Frustrating spins 1 and 3/2 on a hexagonal bipyramid

Sites 1, 2, 4, 5 have spin s = 3/2; sites 3, 6, 7, 8 have spin s = 1. H = Σ J Sᵢ·Sⱼ over 18 bonds:
J = 4 on 1–6, 2–3, 3–4, 5–6
J = 1 on 3–7, 3–8, 6–7, 6–8
J = x on 1–2, 1–7, 1–8, 2–7, 2–8, 4–5, 4–7, 4–8, 5–7, 5–8
As x rises from 0, bound the first point x* at which the ground state's total spin changes.

Bounds are rounded outwards (lower ones down, upper ones up), and the intercepts and slopes of the states' lines are rounded up. Percentages come from the printed bounds.

Write H = A + xB. For x ≤ 0, Lieb–Mattis applies to the sublattices {1,2,4,5,7,8} and {3,6}, of spins 4×3/2 + 2×1 = 8 and 2×1 = 2, so S = 6. Let E be the lowest energy with S = 6, and F that of the other 10 sectors. Certified diagonalization (0.3 s) gives, at x = 0:
S | multiplets | energy ≥ | slope ⟨B⟩ ≤
2 | 601 | −32.508 | −2.667
3 | 598 | −33.179 | −0.584
4 | 482 | −33.849 | 3.941
5 | 322 | −34.495 | 9.205
6 | 178 | −35.123 | 15.193
7 | 80 | −21.348 | 15.812
8 | 28 | −7.288 | 15.424
9 | 7 | 10.254 | 16.373
The 3 sectors left out have energy ≥ −32.156.

Split B into solvable pieces, with S(…) summing spins:
  0.5 S(7,8)·S(1,2,4,5) ≥ −0.5×2×(6 + 1) = −7
  0.25 S(1,2,7)² ≥ 0; likewise S(1,2,8)², S(4,5,7)² and S(4,5,8)²
Pairs in several pieces get their full J: 2×0.5 = 1 on 1–2, 1–7 (and pairs equivalent by symmetry). Subtract the squares' s(s+1) terms, 1×2 + 2×3.75 = 9.5. So B ≥ −7 − 9.5 = −16.5. By Weyl, F ≥ −34.495 − 16.5x while E's state at x = 0 gives E ≤ −35.122 + 15.193x, so x* ≥ 0.627/31.693 ≥ 0.0197.

E and F are concave, so they lie above their chords and below their states' lines ⟨A⟩ + x⟨B⟩. The spin holds while one of E's lines is under F's chords, and has changed once one of F's lines is under E's chords. A coarse scan first finds the spin changed at x = 0.5, so start there.
x = 0.5: E ≥ −27.686 with line −34.924 + 14.479x, and F ≥ −35.672 (S = 0) with line −30.416 − 10.509x.
  −35.122 + 15.193x minus F's chord is −0.627 at 0 and 8.1465 at 0.5, so x* ≥ 0.5×0.627/8.7735 ≥ 0.035.
  S = 5's line from x = 0, −34.494 + 9.205x, minus E's chord is 0.629 at 0 and −2.2055 at 0.5, so x* ≤ 0.5×0.629/2.8345 ≤ 0.111.
x = 0.07: E ≥ −34.062 with line −35.119 + 15.119x, and F ≥ −33.855 (S = 5) with line −34.49 + 9.095x.
  [0, 0.07] is safe: at worst, at 0.07, −34.060 < −33.855.
  −35.119 + 15.119x minus F's chord is −0.20567 at 0.07 and 8.1125 at 0.5, so x* ≥ 0.07 + 0.43×0.20567/8.31817 ≥ 0.080.
  −34.49 + 9.095x minus E's chord is 0.20865 at 0.07 and −2.2565 at 0.5, so x* ≤ 0.07 + 0.43×0.20865/2.46515 ≤ 0.107.
x = 0.12: E ≥ −33.3071 with line −35.1143 + 15.0612x, and F ≥ −33.4014 (S = 5) with line −34.4828 + 9.0125x.
  −35.1143 + 15.0612x minus F's chord is −0.205016 at 0.07 and 0.094444 at 0.12, so x* ≥ 0.07 + 0.05×0.205016/0.29946 ≥ 0.1042.
  −34.4828 + 9.0125x minus E's chord is 0.210075 at 0.07 and −0.0942 at 0.12, so x* ≤ 0.07 + 0.05×0.210075/0.304275 ≤ 0.1046.

So 0.1042 ≤ x* ≤ 0.1046. The width is 0.38% of the lower end, and Weyl's bound reached 19% of that end. To first order in x, S = 5 would cross at (−34.495 + 35.123)/(15.193 − 9.205) ≈ 0.105. Classical spins start to cant near 0.114. Further diagonalization finds a ground state with S = 5 at x = 0.105; S = 0 at x = 0.5, 1, 1.5, 2, 3, 5 and 10.